Certifying the spin gap of furfural in the Pariser–Parr–Pople model

The molecule is C₅H₄O₂, with the SMILES O=Cc1ccco1. Its seven heavy atoms, numbered in that order, have one π orbital each, and the seven bonds are 1–2–…–7 and 3–7. The Hamiltonian is H = −t Σ hᵢⱼ + Σ εᵢnᵢ + U Σ nᵢ↑nᵢ↓ + Σ Vᵢⱼ(nᵢ − zᵢ)(nⱼ − zⱼ), where hᵢⱼ = Σσ (c†ᵢσ cⱼσ + h.c.) hops along a bond. Here t = 2.4 eV and U = 11.26 eV. The site energy εᵢ is −4 eV on oxygen 1, −12 eV on oxygen 7, and 0 elsewhere. The core charge zᵢ is 2 on atom 7, and 1 elsewhere. The geometry is idealized as flat, with bonds of 1.4 Å, regular rings, radial bonds from the rings and 120° angles in the chains; 1–2–3–7 is trans. The last sum has each pair of atoms once. At r Å apart, Vᵢⱼ is Ohno's form U/√(1 + (Ur/14.4)²) rounded to 0.01 eV, which at the shortest distances gives 7.59 eV at 1.40 Å, 5.54 eV at 2.265 Å and 5.25 eV at 2.425 Å.

For eight π electrons in this finite lattice model, E(S) is the lowest energy with total spin S. Which spin lies lowest, and by how much?

Bounds are rounded outwards (lower ones down, upper ones up). Gaps and percentages come from the rounded numbers.

The Hückel levels are −12.947, −5.373, −3.600, −1.952, 0.643, 2.971 and 4.258 eV, so eight free electrons close a shell below a gap of 2.595 eV. Atom by atom, the frontier orbitals are (0.34, −0.29, −0.57, −0.19, 0.42, 0.52, 0.01) at −1.952 eV and (0.31, −0.59, −0.15, 0.51, 0.01, −0.51, 0.12) at 0.643 eV.

S | multiplets | free electrons | E(S) ≤ (numerical eigenvector)
0 | 490 | −47.74 | −31.994
1 | 588 | −45.15 | −29.232
2 | 140 | −38.58 | −24.655
3 | 7 | −28.95 | −18.917

The trial states suggest Δ = E(1) − E(0) ≈ 2.762 eV, but a positive lower bound on Δ needs a lower bound on E(1) above −31.994 eV. We minimize ⟨H⟩ over moments for which ⟨A†B⟩ is a positive semidefinite matrix, and verify the dual solution in interval arithmetic. The sector enters as ⟨A†Z⟩ = 0 for Z = Σnᵢ − 8 and the total Sᶻ − S and S⁺, which annihilate a multiplet's top state. Rung 0 draws A and B from 1, cᵢσ, nᵢ, nᵢ↑nᵢ↓, cᵢ↑cᵢ↓ and the spins Sᵢ, and each later rung adds a family, all together with adjoints, spin-rotated images and i ↔ j.

rung | added | moments | seconds | E(0) ≥ | E(1) ≥ | Δ ≥ | Δ ≤
0 | – | 161 and 294 | 0.3 | −36.394 | −33.403 | −1.409 | 7.162
1 | nᵢ↓cᵢ↑ on the 7 atoms | 224 and 420 | 0.2 | −34.281 | −31.624 | 0.370 | 5.049
2 | c†c and cc on all 21 pairs (the D, Q and G conditions) | 854 and 2100 | 22 | −32.082 | −29.292 | 2.702 | 2.850
3 | Sᶻᵢcⱼ↑ + S⁻ᵢcⱼ↓ on the 7 bonds | 1000 and 2392 | 25 | −32.081 | −29.292 | 2.702 | 2.849
4 | nᵢcⱼ↑ on the 7 bonds | 1266 and 2940 | 34 | −32.067 | −29.289 | 2.705 | 2.835
5 | c†ⱼ↓cᵢ↑cᵢ↓ on the 7 bonds | 1636 and 3680 | 52 | −32.049 | −29.285 | 2.709 | 2.817

Rung 1 is the first to prove Δ > 0, and the last bracket is 3.9% as wide as the expected gap. For the other spins, rung 0 without the condition on S⁺ gives E(S) ≥ −27.244 eV for all S ≥ 2. So the ground state is a singlet, and these bounds put every other spin at least 2.709 eV higher. Here the sectors are small enough for verified Cholesky factorizations of H − E. With the numerical eigenvectors they give −31.9948 ≤ E(0) ≤ −31.9947 eV and −29.2330 ≤ E(1) ≤ −29.2329 eV, so 2.7617 ≤ Δ ≤ 2.7619 eV. The differences of each rung's two lower bounds, 2.657, 2.790, 2.789, 2.778 and 2.764 eV from rung 1 on, are only estimates. At rung 2, a rotation-invariant mixture with only ⟨S²⟩ ≥ 2 has 854 moments and gives E(1) ≥ −30.062 eV, a loss of 0.770 eV. Keeping Sᶻ = 1 but dropping the condition on S⁺ gives −29.294 eV, a loss of 0.002 eV.

Some uncertified moments at rung 5, beside the trial states', are:

moment | S = 0, optimum | S = 0, trial | S = 1, optimum | S = 1, trial
⟨Sᶻ₁⟩ | 0.000 | 0.000 | 0.251 | 0.249
⟨Sᶻ₂⟩ | 0.000 | 0.000 | 0.083 | 0.076
⟨Sᶻ₃⟩ | 0.000 | 0.000 | 0.183 | 0.190
⟨Sᶻ₄⟩ | 0.000 | 0.000 | 0.171 | 0.175
⟨Sᶻ₅⟩ | 0.000 | 0.000 | −0.022 | −0.026
⟨Sᶻ₆⟩ | 0.000 | 0.000 | 0.275 | 0.279
⟨Sᶻ₇⟩ | 0.000 | 0.000 | 0.058 | 0.057
⟨h₁₂⟩ | 1.596 | 1.606 | 1.129 | 1.149
⟨h₂₃⟩ | 0.804 | 0.792 | 1.195 | 1.199
⟨h₃₄⟩ | 1.322 | 1.330 | 0.619 | 0.594
⟨h₃₇⟩ | 0.839 | 0.839 | 0.705 | 0.705
⟨h₄₅⟩ | 1.178 | 1.179 | 1.409 | 1.421
⟨h₅₆⟩ | 1.425 | 1.435 | 1.070 | 1.077
⟨h₆₇⟩ | 0.988 | 0.986 | 0.642 | 0.629
electrons per orbital at −3.600 | 1.946 | 1.950 | 1.831 | 1.830
electrons per orbital at −1.952 | 1.860 | 1.861 | 1.218 | 1.211
electrons per orbital at 0.643 | 0.209 | 0.202 | 0.941 | 0.939
electrons per orbital at 2.971 | 0.093 | 0.090 | 0.158 | 0.154